The equation of state of the Hubbard model on a chain with triangles, four-rings and four sites per cell

Spin-½ electrons move on an infinite one-dimensional lattice with sites A, B, C and D in each cell. Each cell's bonds, with the far end's cell offset in brackets, are of four types:
  α: A–C, A–D, B–C, B–D
  β: C–D
  γ: A–B(1)
  δ: C–C(1), D–D(1)
Coordination numbers are 3 for A and B, and 5 for C and D.

  H = −Σ_bonds t T_ij + Σ_sites U d_i,

with T_ij = Σ_σ (c†_iσ c_jσ + h.c.), n_i = n_i↑ + n_i↓ and d_i = n_i↑ n_i↓. Here t = 1 and U = 4. Let e(n) be the ground-state energy per site at n electrons per site. What do bounds on it prove about the chemical potential, the charge gap at n = 5/4 and phase separation?

Bounds are rounded outwards (lower ones down, upper ones up), and the lines' intercepts down; a tiny safety margin can shift even round values. Percentages come from the printed numbers.

Lower bounds come from Anderson's argument. In a symmetry-averaged state equivalent terms have equal means, so one cell of H − μ Σ n_i has the same mean as any cluster operator h with the same total coefficient for each type of term. That mean is at least the lowest level of h over all particle numbers, or the sum of these if several clusters share h. The equivalent sites are A ~ B and C ~ D. The coefficients are optimized on the sites A0 C0 D0 B1 (I) and A0 C0 B1 C1 (II), and then on A0 B0 C0 D0 A1 B1 C1 D1, there with T_ij and S_i·S_j allowed on further pairs (S_i the spin at i), in 4 s a point. Sites are named by position, so B1 is site B of cell 1. Upper bounds are from matrix-product states of bond dimension up to 56. The gap between the two is given relative to the energy that the upper bound gains over uncorrelated sites, filled at random so as to minimize just the on-site terms.

At n = 5/4, with sites numbered from 1 as listed, the coefficients on four sites, at μ = 3.82, round to
  h on I = −1.51(T_12 + T_13)/2 − T_23 − 0.2 T_14 + 1.11 d_1 + 0.43 d_4 + 1.92(d_2 + d_3)/2 − 1.57 n_1 − 0.49 n_4 − 2.89(n_2 + n_3)/2.
  h on II = −2.49(T_12 + T_34)/2 − 0.8 T_13 − 2 T_24 + 6.46(d_1 + d_3)/2 + 6.08(d_2 + d_4)/2 − 5.58(n_1 + n_3)/2 − 4.75(n_2 + n_4)/2.
With 0, 1, 2, … electrons the lowest levels are about 0.00, −3.17, −6.04, −6.72, −7.241, −7.256, −7.249, −6.96, −6.44 on I; 0.00, −5.29, −9.97, −12.13, −14.195, −14.197, −14.195, −11.51, −8.12 on II. The proved minima give e ≥ [−7.2563 − 14.1972 + 3.82 × 5]/4 ≥ −0.589. A separate certificate, not shown, has less rounded coefficients, and its own minima over all particle numbers give −0.588.

The table's other lower bounds, including all those on 8 sites, come from separate certificates that are not shown. Unless stated otherwise, what follows uses the better lower bound in each row. Each certificate holds at every density, as a line of slope μ below e(n).
n | lower bound, 4 sites | lower bound, 8 sites | upper bound | uncorrelated sites | gap | the better bound's line
1/4 | −1.060 | −1.007 | −0.868 | 0 | 16% | −0.325 − 2.728n
1/2 | −1.887 | −1.234 | −1.182 | 0 | 4.4% | −0.988 − 0.493n
3/4 | −1.797 | −1.248 | −1.109 | 0 | 13% | −1.511 + 0.35n
1 | −1.482 | −1.033 | −0.797 | 0 | 30% | −2.686 + 1.653n
5/4 | −0.588 | −0.362 | −0.136 | 1.000 | 20% | −4.929 + 3.653n
3/2 | 0.629 | 0.727 | 0.959 | 2.000 | 22% | −7.349 + 5.384n
7/4 | 2.249 | 2.249 | 2.335 | 3.000 | 13% | −10.001 + 7n
Exactly, e(0) = 0 and e(2) = 4.

Since e is convex, its slopes on either side of n lie between those of any chords to a lower and a higher density. The best chords give:
  n = 1/4: μ ≥ (−1.007 − 0)/0.25 ≥ −4.03 and μ ≤ (−1.182 + 1.007)/0.25 ≤ −0.70
  n = 1/2: μ ≥ (−1.234 + 0.868)/0.25 ≥ −1.47 and μ ≤ (−1.109 + 1.234)/0.25 ≤ 0.50
  n = 3/4: μ ≥ (−1.248 + 1.182)/0.25 ≥ −0.27 and μ ≤ (−0.797 + 1.248)/0.25 ≤ 1.81
  n = 1: μ ≥ (−1.033 + 1.109)/0.25 ≥ 0.30 and μ ≤ (−0.136 + 1.033)/0.25 ≤ 3.59
  n = 5/4: μ ≥ (−0.362 + 0.797)/0.25 ≥ 1.74 and μ ≤ (0.959 + 0.362)/0.25 ≤ 5.29
  n = 3/2: μ ≥ (0.727 + 0.136)/0.25 ≥ 3.45 and μ ≤ (2.335 − 0.727)/0.25 ≤ 6.44
  n = 7/4: μ ≥ (2.249 − 0.959)/0.25 ≥ 5.16 and μ ≤ (4 − 2.249)/0.25 ≤ 7.01
The charge gap at n = 5/4, the jump of the slope, is at most 5.29 − 1.74 = 3.55. Chords cannot show that it is positive.

If two densities coexist, e is linear between them. That rules out these pairs, and any that enclose them:
  0 and 1/2: mixed with weights 1/2 and 1/2, they have energy at least −0.617, but e(1/4) ≤ −0.868;
  1/4 and 3/4: mixed with weights 1/2 and 1/2, they have energy at least −1.128, but e(1/2) ≤ −1.182;
  1/2 and 5/4: mixed with weights 2/3 and 1/3, they have energy at least −0.944, but e(3/4) ≤ −1.109;
  3/4 and 3/2: mixed with weights 2/3 and 1/3, they have energy at least −0.590, but e(1) ≤ −0.797;
  1 and 7/4: mixed with weights 2/3 and 1/3, they have energy at least 0.061, but e(5/4) ≤ −0.136;
  3/2 and 2: mixed with weights 1/2 and 1/2, they have energy at least 2.363, but e(7/4) ≤ 2.335.

At a given μ the density minimizes e − μn. A line a + sn and a trial value Φ of e − μn then require a + (s − μ)n ≤ Φ.
  At μ = −1 the state with n = 1/2 reaches −0.682, so n ≥ (−0.682 + 0.325)/(−2.728 + 1) ≥ 0.20 and n ≤ (−0.682 + 0.988)/(−0.493 + 1) ≤ 0.61.
  At μ = 1 the state with n = 3/4 reaches −1.859, so n ≥ (−1.859 + 0.988)/(−0.493 − 1) ≥ 0.58 and n ≤ (−1.859 + 4.929)/(3.653 − 1) ≤ 1.16.
  At μ = 3 the state with n = 5/4 reaches −3.886, so n ≥ (−3.886 + 1.511)/(0.35 − 3) ≥ 0.89 and n ≤ (−3.886 + 7.349)/(5.384 − 3) ≤ 1.46.
  At μ = 5 the state with n = 3/2 reaches −6.541, so n ≥ (−6.541 + 4.929)/(3.653 − 5) ≥ 1.19 and n ≤ (−6.541 + 10.001)/(7 − 5) ≤ 1.73.